The transverse-field Ising model on a tube of 5 stacked triangles, at Γ = 4

With Pauli matrices on 15 sites, H = C − Γ Σ Xᵢ and C = Σ J ZᵢZⱼ over 27 bonds:
J = 1 on 1–2, 1–3, 1–4, 2–3, 2–5, 3–6, 4–5, 4–6, 4–7, 5–6, 5–8, 6–9, 7–8, 7–9, 7–10, 8–9, 8–11, 9–12, 10–11, 10–12, 10–13, 11–12, 11–14, 12–15, 13–14, 13–15, 14–15
Bound the lowest energy E₀.

Bounds are rounded outwards (lower ones down, upper ones up), and the values g(b) are rounded down before they are summed. Errors come from the printed bounds.

C is least, −17, in 6 configurations, such as {1,5,6,7,11,12,13} down, which frustrates 2–3, 5–6, 8–9, 11–12, 14–15. So −17 − 15×4 = −77 ≤ E₀ ≤ −60, the energy with every X = 1. Give each site half of its bonds' energy, of size at most ½Σ|J|. Xᵢ anticommutes with that, so E₀ ≥ −6×√(4² + 1.5²) − 9×√(4² + 2²) ≥ −65.882.

No off-diagonal element is positive, so E₀ ≥ min Hψ/ψ over configurations, for any ψ > 0 (Barta). Take ψ = r^(C/2) with r = 0.892. If flipping site i raises C by 2bᵢ, then Hψ/ψ = Σ g(bᵢ) with g(b) = −b/2 − 4×0.892ᵇ, which is at least −4.533 at b = 4, −4.339 at 3, −4.183 at 2, −4.068 at 1, −4 at 0, −3.985 at −1, −4.028 at −2, −4.136 at −3, −4.319 at −4. The worst configuration at 7 of the 21 values of C:
C | configurations | down spins of the worst | Hψ/ψ
−17 | 6 | {1,5,6,7,11,12,13} | 3g(4) + 2g(3) + 6g(2) + 4g(1) ≥ −63.647
−15 | 48 | {1,3,5,7,9,11,13} | 3g(4) + 2g(3) + 5g(2) + 3g(1) + g(0) + g(−1) ≥ −63.381
−13 | 192 | {1,5,6,7,11,13} | 3g(4) + 2g(3) + 4g(2) + 3g(1) + g(0) + g(−1) + g(−2) ≥ −63.226
−3 | 4416 | {1,3,5,7,13} | 2g(4) + 2g(3) + g(2) + 2g(1) + 3g(0) + 2g(−1) + g(−2) + 2g(−4) ≥ −62.699
3 | 4298 | {1,3,5,7} | 2g(4) + g(3) + g(2) + 2g(1) + 2g(0) + 2g(−2) + 3g(−3) + 2g(−4) ≥ −62.826
11 | 570 | {2,3,4} | g(4) + g(3) + 2g(1) + 2g(0) + g(−2) + 3g(−3) + 5g(−4) ≥ −63.039
27 | 2 | {} | 6g(−3) + 9g(−4) ≥ −63.687
The other 14 values of C give at least −63.297, so Barta's bound is E₀ ≥ −63.687.

The eigenvector certifies −61.63532 ≤ E₀ ≤ −61.63531. It has mean X ≈ 0.97, and weight ≈ 0.0015 on the 6 minima of C. Optimized Barta and Rayleigh bounds, with sizes counted after symmetry, and errors from that upper end relative to the 1.63531 that it gains below −60:
  log ψ ∝ C (1 parameter): −63.652 (123%) and −61.615 (1.2%)
  a weight per bond (5 parameters): −63.176 (94%) and −61.617 (1.1%)
  + ZᵢZⱼ at distance 2 (9 parameters, 0.3 s): −61.847 (13%) and −61.63488 (0.026%)
  + all ZᵢZⱼ (15 parameters, 0.2 s): −61.725 (5.5%) and −61.63524 (<0.01%)
  + any function of each bᵢ (20 parameters, 0.5 s): −61.669 (2.1%) and −61.63529 (<0.01%)
Minimizing ⟨H⟩ subject only to ⟨O†O⟩ ≥ 0 needs no enumeration. It gives −61.671 (2.2%; 48 moments) with O spanned by 1 and single Paulis, −61.671 (2.2%; 121 moments) with bond ZZ too and −61.63595 (0.039%; 834 moments, 2 s) with all bond strings.

The two simple lower bounds at other fields, each retuned, with wC shared out among the sites and the rest bounded by C's minimum:
Γ | w | anticommutation ≥ | r | Barta ≥ | E₀ ≤
0.25 | 0.1 | −19.94 | 0.51 | −18.02 | −17.26
1 | 0.45 | −28.70 | 0.713 | −24.41 | −21.65
3 | 1 | −52.58 | 0.8632 | −49.63 | −47.18
10 | 1 | −152.46 | 0.9528 | −151.61 | −150.66